Stability against breakup of charges (+4, −2, +1, −3) of masses (3, 3, 2, 1) in a plane

Four point charges move in a continuous plane, with H = Σ pᵢ²/2mᵢ + Σᵢ<ⱼ qᵢqⱼ/rᵢⱼ and ħ = 1. Particles 1 to 4 have charges +4, −2, +1, −3 and masses 3, 3, 2, 1. E is the bottom of the spectrum, at zero total momentum. Labels such as 12 name groups of particles. Is there a bound state, and by how much?

All bounds are rounded outwards (lower ones down, upper ones up). Percentages come from the printed numbers and, except the first trial function's, are rounded down.

By the HVZ theorem the continuum starts at the lowest breakup into two fragments. A trial energy proves binding only against lower bounds on those. A fragment with no attraction counts as 0, and a pair with attraction −g/r and ν = 1/mᵢ + 1/mⱼ has −2g²/ν. Triples are bounded below by a verified local energy (Barta) or by their pairs. Upper bounds come from Gaussians or from their own breakups. Rounded outwards:
12: g = 8, ν = 2/3, energy −192
14: g = 12, ν = 4/3, energy −216
23: g = 2, ν = 5/6, energy −9.6
34: g = 3, ν = 1.5, energy −12
123: [−192.374, −192.000], not shown to be below its pair 12
124: [−286.395, −285.091], at least 31% below its pair 14
134: [−216.382, −216.000], not shown to be below its pair 14
234: [−12.032, −12.000], not shown to be below its pair 34

The breakups are:
fragments | their charges | energy
124 + 3 | −1, +1 | [−286.395, −285.091]
14 + 23 | +1, −1 | −225.6
134 + 2 | +2, −2 | [−216.382, −216.000]
12 + 34 | +2, −2 | −204
123 + 4 | +3, −3 | [−192.374, −192.000]
234 + 1 | −4, +4 | [−12.032, −12.000]
13 + 24 | +5, −5 | 0
The lowest is 124 + 3. If the lowest breakup has oppositely charged fragments, their 1/r tail binds them. Here every breakup is of that type. So the system is bound whatever a trial function gives.

A first trial function is exp(−Σ aᵢⱼrᵢⱼ²), with a₁₂ = 190, a₁₄ = 54, a₂₃ = 1.8, a₃₄ = 0.93 and the rest zero. Its kinetic energy is Σaν ≈ (190 × 2/3 + 54 × 4/3 + 1.8 × 5/6 + 0.93 × 1.5) ≈ 201.6. Each ⟨1/r⟩ is √(2π/Ω), where Ω is the pair's resistance in a network of conductances aᵢⱼ: Ω₁₂ = 0.005246, Ω₁₃ = 0.3707, Ω₁₄ = 0.01831, Ω₂₃ = 0.3690, Ω₂₄ = 0.02344, Ω₃₄ = 0.3765. The potential energy is −8 × 34.61 + 4 × 4.117 − 12 × 18.52 − 2 × 4.126 + 6 × 16.37 − 3 × 4.085 ≈ −404.9. The total, about −203.3, is 29% short of −286.395.

Sums of such Gaussians, with every aᵢⱼ locally optimized as a random search adds terms, under a growing cap on their widths, give in ball arithmetic the upper bounds U. Margins are relative, and rounded down.
Gaussians | U | margin below −286.395 | below −285.091 (no proof) | seconds
1 | −204.3 | −28.7% | −28.4% | 0.03
3 | −263.9 | −7.86% | −7.44% | 0.09
8 | −283.4 | −1.05% | −0.594% | 0.4
20 | −287.314 | 0.320% | 0.779% | 1.0
60 | −288.344 | 0.680% | 1.14% | 2.8
200 | −288.472 | 0.725% | 1.18% | 12

U first passes −286.395 with 20 Gaussians. The system is bound, by at least 2.07. A separate splitting of H into triples gives E ≥ −295.07, so the binding energy is at most 9.98.

In the last trial state (⟨1/r⟩ is rounded so as to raise the energy, and ⟨r⟩ is uncertified):
pairs | qᵢqⱼ | ⟨1/r⟩ | ⟨r⟩ | ⟨r⟩ of the pair alone
12 | −8 | 41.022 | 0.0524 | 0.0417
13 | +4 | 5.4912 | 0.319 | –
14 | −12 | 28.871 | 0.0737 | 0.0556
23 | −2 | 5.8403 | 0.319 | 0.208
24 | +6 | 17.518 | 0.0938 | –
34 | −3 | 5.8987 | 0.323 | 0.250